Anharmonic zero-point energy of the trifluoromethyl anion

In dimensionless normal coordinates q ∈ ℝ⁶, without rotational and Coriolis terms, model the trifluoromethyl anion (SMILES F[C-](F)F) by H = Σωᵢ(pᵢ² + qᵢ²)/2 + V₃ + V₄ + 0.3Σqᵢ⁶, with pᵢ = −i∂ᵢ. In cm⁻¹, ω₁ = 950 (mixed), ω₂ = 743 (C–F stretch), ω₃ = 743 (C–F stretch), ω₄ = 603 (bend), ω₅ = 440 (bend) and ω₆ = 440 (bend), and

V₃ = −103(q₁q₂² + q₁q₃²) + 69q₁q₂q₅ − 69q₁q₃q₆ − 30(q₂³ + q₃²q₅) − 46(q₂²q₄ + q₃²q₄) + 30q₂²q₅ + 91q₂q₃² + 60q₂q₃q₆ + 44q₂q₄q₅ − 44q₃q₄q₆ − 18q₄³ − 38(q₄q₅² + q₄q₆²) + 24q₅q₆²,
V₄ = −1.2q₁⁴ + 11(q₁²q₂² + q₁²q₃²) + 2.7(q₁²q₄² + q₄²q₅² + q₄²q₆²) − 29q₁q₂q₃² + 3.1(q₂⁴ + q₃⁴) + 6.2q₂²q₃² + 1.7(q₂²q₄² + q₃²q₄²) + 2.6(q₂²q₅² + q₃²q₆²) − 2.7(q₂²q₆² + q₃²q₅²) + 0.58q₄⁴.

These are the leading terms, rounded, of a fit to B3LYP/def2-TZVPPD gradients (dropping the other terms can break the symmetry), and the sextic wall is added by hand. Bound the lowest eigenvalue E. All claims are about this model, not about experiment.

Bounds, including any figure marked "at least", are rounded outwards (lower ones down, upper ones up), and the threshold for t is rounded up. Widths and percentages come from the printed numbers.

The wall is needed. Without it, the potential along q = t(1, 0, 0, 0, 0, 0) is 475t² − 1.2t⁴, negative beyond t = 19.9, so a wave packet moved out there has arbitrarily low energy.

The harmonic ground state has energy 1959.5, plus ¾(−1.2 + 6.2 + 0.58) + ¼(22 + 8.1 + 6.2 + 3.4 + 5.2 − 5.4) = 14.06 from V₄ and 3.375 from the wall. So E ≤ 1976.935. At second order, V₃'s mean slopes lower this by 103²/1900 + 0.5²/1486 + 111²/1206 + 12²/880 = 15.96, and its three-quantum states by 5.94 (1.09 from q₁q₂²). The result, 1955.04, is no bound.

For polynomials Wᵢ(q), ‖(∂ᵢ + Wᵢ)ψ‖² ≥ 0 says that pᵢ² ≥ ∂ᵢWᵢ − Wᵢ². So E ≥ L if the potential plus Σωᵢ(∂ᵢWᵢ − Wᵢ²)/2 − L is a sum of squares. A semidefinite program finds W and Gram matrices of sizes 50 and 34, which are then made exact and checked. The slack is the distance from L to the best upper bound, 1955.25, relative to the 21.7 by which the harmonic state lies above that.

terms in Wᵢ | coefficients | L | slack | time
linear | 24 | 1368.7 | 2700% | 1.1 s
linear, and qᵢ², qᵢ³ | 34 | 1602.9 | 1620% | 900 ms
any quadratic (without qᵢ³) | 92 | 1936.2 | 88% | 1.1 s
cubic in qᵢ and one other mode | 132 | 1886.4 | 317% | 1.3 s
any cubic | 268 | 1953.1 | 9.9% | 3.0 s

Ritz's method gives E ≤ 1961.19 with up to 2 quanta (28 states), 1955.34 with up to 4 quanta (210 states), 1955.26 with up to 6 quanta (924 states) and 1955.25 with up to 10 quanta (8008 states).

The last certificate's largest terms are

W₁ ≈ 1.001q₁ − 0.07 − 0.042q₂² − 0.033q₃²
W₂ ≈ 0.995q₂ − 0.085q₁q₂ − 0.042q₂² − 0.039q₂q₄
W₃ ≈ 1.004q₃ − 0.095q₁q₃ + 0.089q₂q₃ − 0.036q₃q₄
W₄ ≈ 1.002q₄ − 0.108 − 0.031q₃² − 0.029q₄²
W₅ ≈ 0.999q₅ − 0.051q₄q₅ + 0.046q₁q₂ + 0.03
W₆ ≈ 0.998q₆ − 0.059q₁q₃ + 0.055q₂q₃ − 0.05q₄q₆

To first order, −103q₁q₂² calls for 2·(−103)/2436 = −0.085 as the coefficient of q₁q₂ in W₂; the optimum has −0.085. The dual program is a relaxation: it minimizes the energy over moments of q that obey just these inequalities. The next table gives the fall in L when one Wᵢ alone is kept linear, and uncertified moments for linear W / cubic W / the best Ritz state.

mode | loss | ⟨q⟩ | ⟨q²⟩ | ⟨q⁴⟩
1 (950) | 4.2 | 0.102 / 0.108 / 0.108 | 0.662 / 0.511 / 0.509 | 3.46 / 0.77 / 0.78
2 (743) | 45 | 0.008 / 0.004 / 0.005 | 0.960 / 0.512 / 0.509 | 13.89 / 0.77 / 0.78
3 (743) | 37 | 0 | 0.779 / 0.508 / 0.507 | 11.22 / 0.73 / 0.77
4 (603) | 14 | 0.223 / 0.185 / 0.184 | 0.963 / 0.539 / 0.536 | 7.88 / 0.87 / 0.87
5 (440) | 1.5 | −0.017 / −0.030 / −0.029 | 1.044 / 0.510 / 0.508 | 8.78 / 0.78 / 0.77
6 (440) | 2.0 | 0 | 0.937 / 0.510 / 0.508 | 9.52 / 0.78 / 0.77

Of the first row's slack, the second row (one-mode terms) removes 40%, and the fourth (those and pairs of modes) 88%. For this model of the trifluoromethyl anion, 1953.1 ≤ E ≤ 1955.25, a width of 0.11% of E. The harmonic value 1959.5 is too high by at least 4.2, and the second-order one is not excluded. With the wall raised from 0.3, the same methods give [1957.7, 1962.4] (width 4.7) at 0.9 and [1972, 1985] (width 13) at 3.

Gaps and ratios use the printed bounds unless stated. Intermediate decimals and uncertified values are each rounded from full precision, but the second-order result uses the printed terms. The final lower bound is the row 'any cubic', and needs its whole certificate, not just the terms printed.